Three lower bounds compared for a cosh-type well in four-dimensional hyperbolic space

(a) A particle in four-dimensional hyperbolic space of curvature −1 has H = −∇² + V with V = 2 cosh²r + 2 sech⁴r (ħ²/2m = 1), where r is the distance from a fixed point. E₀ is its lowest energy. Bound E₀ by a solvable potential, by a factorization and by Temple's inequality.
(b) As in (a), with V = 9 cosh²r + 2 sech⁴r.

Bounds are rounded outwards (lower ones down, upper ones up), and energy variances are rounded up. Gaps, percentages and ratios of misses come from the rounded numbers as printed.

(a) The ground state has no node, so work among radial states. Here ∇²ψ = ψ″ + 3ψ′ coth r, with weight sinh³r. Put y = sech²r ∈ (0, 1], so that y′ = −2y tanh r, tanh²r = 1 − y and V = 2/y + 2y².

The Pöschl–Teller potential V₀ = −12y has levels eₙ = 9/4 − (3/2 − 2n)² for n < 3/4, and a continuum from 9/4. Since
  y(V − V₀ − 10) = 2 − 10y + 12y² + 2y³ = (y − 1/3)²(22/3 + 2y) + 6(y − 4/9)² ≥ 0
min–max gives E₀ ≥ 10.

For real W(r), integrating ‖ψ′ + Wψ‖² by parts gives H = A†A + U, with A = d/dr + W and U = V + div W − W², where div W = W′ + 3W coth r. As A†A ≥ 0, E₀ ≥ inf U, and a number lies under U if the difference can be written with no negative term. With W = (a + by + ky²) tanh r, U = 2/y + 3a − a² + (a² − 2ab + a + b)y + (2ab − 2ak − b² + 3b − k + 2)y² + (2ak + b² − 2bk + 5k)y³ + (2bk − k²)y⁴ + k²y⁵, and inf U is largest near a = 5.01, b = −6.20 and k = 3.58. For W = (5 − 25y/4 + 15y²/4) tanh r,
  div W = 15 − 5y/4 − 45y²/2 + 75y³/4 and W² = 25 − 175y/2 + 2225y²/16 − 1975y³/16 + 975y⁴/16 − 225y⁵/16
  U = 2/y − 10 + 345y/4 − 2553y²/16 + 2275y³/16 − 975y⁴/16 + 225y⁵/16
  y(U − 827/72) = 2 − 1547y/72 + 345y²/4 − 2553y³/16 + 2275y⁴/16 − 975y⁵/16 + 225y⁶/16 = (y − 2/3)²[(y − 1/4)²[(225/16)(y − 5/4)² + 2977/128] + 16(y − 39/128)² + 193/4096] + (25/64)(y − 2/5)² ≥ 0
so E₀ ≥ 827/72 > 11.48.

Let E₁ be the next level in this sector. The Pöschl–Teller potential V₀ = −30y has levels eₙ = 9/4 − (7/2 − 2n)² for n < 7/4, and a continuum from 9/4. Since
  y(V − V₀ − 123/8) = 2 − 123y/8 + 30y² + 2y³ = (y − 1/4)²(31 + 2y) + 1/16 ≥ 0
min–max gives E₁ ≥ 123/8. If E₁ ≥ ρ, then (H − E₀)(H − ρ) ≥ 0, so a state of mean energy η < ρ and variance σ² gives Temple's bounds η − σ²/(ρ − η) ≤ E₀ ≤ η.

For ψ = (1 − y/2)φ with φ = (sech r)^(9/2), (H − 12)ψ = (2/y − 79/4 + 337y/8 − 179y²/8 − y³)φ. Averaging over the normalized φ², ⟨yⁿ⁺¹⟩/⟨yⁿ⟩ = (n + 3)/(n + 5), so ⟨1/y²⟩ = 6, ⟨1/y⟩ = 2, ⟨y⟩ = 3/5, ⟨y²⟩ = 2/5, ⟨y³⟩ = 2/7, ⟨y⁴⟩ = 3/14, ⟨y⁵⟩ = 1/6 and ⟨y⁶⟩ = 2/15. Then
  ‖ψ‖² = ⟨1 − y + y²/4⟩ = 1 − 3/5 + 1/10 = 1/2
  (ψ, (H − 12)ψ) = ⟨2/y − 83/4 + 52y − 695y²/16 + 163y³/16 + y⁴/2⟩ = 4 − 83/4 + 156/5 − 139/8 + 163/56 + 3/28 = 13/140
  ‖(H − 12)ψ‖² = ⟨4/y² − 79/y + 8937/16 − 28055y/16 + 169877y²/64 − 59059y³/32 + 26649y⁴/64 + 179y⁵/4 + y⁶⟩ = 24 − 158 + 8937/16 − 16833/16 + 169877/160 − 8437/16 + 11421/128 + 179/24 + 2/15 = 1435/384
so η = 12 + (13/140)/(1/2) = 853/70 and σ² = (1435/384)/(1/2) − (13/70)² < 7.44. Thus E₀ ≥ 853/70 − 7.44/(123/8 − 853/70) > 9.85.

So 11.48 ≤ E₀ ≤ 12.19, a gap of 8.8% of the zero-point energy (8.06). Numerically (uncertified) E₀ ≈ 11.837. On the same scale the lower bounds 10.00, 11.48 and 9.85 miss it by 23%, 4.4% and 25%, and the upper by 4.4%. Here the factorization comes 1.837/0.357 ≈ 5.1 times closer than the solvable potential.

(b) Put y = sech²r ∈ (0, 1], so that y′ = −2y tanh r, tanh²r = 1 − y and V = 9/y + 2y².

The Pöschl–Teller potential V₀ = −20y has levels eₙ = 9/4 − (5/2 − 2n)² for n < 5/4, and a continuum from 9/4. Since
  y(V − V₀ − 83/3) = 9 − 83y/3 + 20y² + 2y³ = (y − 2/3)²(47/12 + 2y) + (75/4)(y − 28/45)² ≥ 0
min–max gives E₀ ≥ −4 + 83/3 = 71/3.

With W = (a + by) tanh r, U = 9/y + 3a − a² + (a² − 2ab + a + b)y + (2ab − b² + 3b + 2)y² + b²y³, and inf U is largest near a = 6.25 and b = −2.75. For W = (6 − 5y/2) tanh r,
  div W = 18 + 7y/2 − 15y²/2 and W² = 36 − 66y + 145y²/4 − 25y³/4
  U = 9/y − 18 + 139y/2 − 167y²/4 + 25y³/4
  y(U − 249/10) = 9 − 429y/10 + 139y²/2 − 167y³/4 + 25y⁴/4 = (y − 11/20)²[(1 − y)(229/8 − 25y/4) + 119/320] + (1/4)(y − 363/400)² + 3609/160000 ≥ 0
so E₀ ≥ 249/10 = 24.9.

The Pöschl–Teller potential V₀ = −42y has levels eₙ = 9/4 − (9/2 − 2n)² for n < 9/4, and a continuum from 9/4. Since
  y(V − V₀ − 157/4) = 9 − 157y/4 + 42y² + 2y³ = 2y(y − 1/2)² + 44(y − 159/352)² + 63/2816 ≥ 0
min–max gives E₁ ≥ −4 + 157/4 = 141/4.

For ψ = φ = (sech r)^(11/2), (H + 55/4)ψ = (9/y + 143y/4 + 2y²)φ. Averaging over the normalized φ², ⟨yⁿ⁺¹⟩/⟨yⁿ⟩ = (n + 4)/(n + 6), so ⟨1/y²⟩ = 10/3, ⟨1/y⟩ = 5/3, ⟨y⟩ = 2/3, ⟨y²⟩ = 10/21, ⟨y³⟩ = 5/14 and ⟨y⁴⟩ = 5/18. Then
  (ψ, (H + 55/4)ψ) = ⟨9/y + 143y/4 + 2y²⟩ = 15 + 143/6 + 20/21 = 557/14
  ‖(H + 55/4)ψ‖² = ⟨81/y² + 1287/2 + 36y + 20449y²/16 + 143y³ + 4y⁴⟩ = 270 + 1287/2 + 24 + 102245/168 + 715/14 + 10/9 = 805535/504
so η = −55/4 + 557/14 = 729/28 and σ² = 805535/504 − (557/14)² < 15.4. Thus E₀ ≥ 729/28 − 15.4/(141/4 − 729/28) > 24.36.

So 24.90 ≤ E₀ ≤ 26.04, a gap of 7.8% of the zero-point energy (14.7). Numerically (uncertified) E₀ ≈ 25.658. On the same scale the lower bounds 23.66, 24.90 and 24.36 miss it by 14%, 5.2% and 8.8%, and the upper by 2.6%. Here the factorization comes 1.298/0.758 ≈ 1.7 times closer than Temple's inequality.